Diffusion coefficient of a lattice gas whose particles have two internal states

Each site of an infinite chain is empty (0) or holds one particle, in state X or Y. Strings of adjacent sites change at these rates:
X0 ⇌ 0X: 2 both ways
Y0 ⇌ 0Y: 1 both ways
X0 ⇌ 0Y: 1/4 forward, 1/12 back
0X ⇌ Y0: 1/4 forward, 1/12 back
In equilibrium the sites are independent, and 0, X, Y have probabilities 1/5, 1/5, 3/5. Particles are conserved, so there is no gap: if nothing else is conserved, hydrodynamics predicts that a wave of small wave number k relaxes at the rate Dk². Bound the Green–Kubo coefficient D.

Bounds are rounded outwards (lower ones down, upper ones up). Percentages come from the printed bounds, and the one after “at least” is rounded down.

The density is 4/5, and the particle number's variance per site is χ = 4/25. By the Varadhan–Spohn formula, Dχ is the infimum of ΣPc(d + δG)². The sum is over the forward moves, of probability P, rate c and particle displacement d, and δG is the change in any weighted count G of local patterns. G = 0 gives Dχ ≤ (1/25)(2) + (3/25) + (1/25)(1/4) + (1/25)(1/4) = 11/50, so D ≤ 11/8.

Upper bounds. Let N count a pattern, with * for any site. Scaling one count optimally removes b²/A, where b = ΣPc·d·δG and A = ΣPc·δG². For G = N(XY) − N(YX), the flux Pc splits by (d, δG) as (−1, −1): 3/625, (−1, 0): 11/2500, (−1, 1): 1/1250, (1, −2): 3/625, (1, −1): 49/1250, (1, 0): 47/500, (1, 1): 27/625, (1, 2): 18/625. The distinct gains from a pattern of up to 3 sites that contains no 0, alone or less its mirror image:
G | b | A | D ≤
N(XY) | 7/250 | 97/1250 | 1.312
N(XXY) | 7/1250 | 497/31250 | 1.363
N(XYY) | 21/1250 | 0.04714 | 1.338
N(XY) − N(YX) | 7/125 | 139/625 | 1.287
N(XXY) − N(YXX) | 7/625 | 539/15625 | 1.353
N(XYY) − N(YYX) | 21/625 | 0.1185 | 1.316
Together, N(XY) − N(YX) and N(X*Y) − N(Y*X) have A = [[139,−51], [−51,106]]/625 and b = (7/125, 0). The weights −A⁻¹b = (−0.306, −0.147) remove b·A⁻¹b, and give D ≤ 1.268.

Lower bounds. Take other reversible rates a, of either sign, on the same moves, such that forward minus backward rates in a window equal h(window less its last site) − h(window less its first). Then ΣPa·δG = 0 for every G, and Cauchy–Schwarz gives Dχ ≥ (ΣPad)²/Σ(Pa²/c).
With each rule padded to 2 sites, take a = 14 for X0→0X, 16 for Y0→0Y, 3 for X0→0Y, −3 for 0X→Y0. Then h = 17[X] + 17[Y], where brackets test a pattern. So Dχ ≥ (68/25)²/(938/25), and D ≥ 578/469.
With each rule padded to 4 sites, take a = 37 for 0X00→00X0, 33 for 0X0X→00XX, 33 for 0X0Y→00XY, 33 for XX00→X0X0, 29 for XX0X→X0XX, 29 for XX0Y→X0XY, 33 for YX00→Y0X0, 29 for YX0X→Y0XX, 29 for YX0Y→Y0XY, 33 for 0Y00→00Y0, 33 for 0Y0X→00YX, 33 for 0Y0Y→00YY, 33 for XY00→X0Y0, 33 for XY0X→X0YX, 33 for XY0Y→X0YY, 33 for YY00→Y0Y0, 33 for YY0X→Y0YX, 33 for YY0Y→Y0YY, 6 for 0X00→00Y0, 9 for 0X0X→00YX, 9 for 0X0Y→00YY, 3 for XX00→X0Y0, 6 for XX0X→X0YX, 6 for XX0Y→X0YY, 3 for YX00→Y0Y0, 6 for YX0X→Y0YX, 6 for YX0Y→Y0YY, −6 for 00X0→0Y00, −3 for 00XX→0Y0X, −3 for 00XY→0Y0Y, −9 for X0X0→XY00, −6 for X0XX→XY0X, −6 for X0XY→XY0Y, −9 for Y0X0→YY00, −6 for Y0XX→YY0X, −6 for Y0XY→YY0Y. Then h = 43[*X*] − 7[*XX] − 7[*XY] + 35[*Y*] + [*YX] + [*YY] + [X*X] + [X*Y] − 7[XX*] + 6[XXX] + 6[XXY] + [XY*] − 2[XYX] − 2[XYY] + [Y*X] + [Y*Y] − 7[YX*] + 6[YXX] + 6[YXY] + [YY*] − 2[YYX] − 2[YYY]. So Dχ ≥ (708/125)²/(202439/1250), and D ≥ 1.238.

Optimizing over all patterns, or all such rates, within a window:
sites | independent choices of a | D ≥ | D ≤ | seconds
2 | 2 | 1.2325 | 1.287 | <0.01
3 | 4 | 1.2325 | 1.267 | 0.01
4 | 13 | 1.238 | 1.259 | 0.2
5 | 35 | 1.238 | 1.256 | 1
6 | 110 | 1.242 | – | 0.8

So 1.242 ≤ D ≤ 1.256, a width of 1.1% of the upper bound. The uncorrelated estimate G = 0 is too high by at least 9.4%. With the same rates at other densities (a on 5 sites, G on 4):
density | bound from G = 0 | D ≥ | D ≤
4/13 | 1.375 | 1.275 | 1.308
4/7 | 1.375 | 1.249 | 1.277
12/13 | 1.375 | 1.234 | 1.252
36/37 | 1.375 | 1.233 | 1.250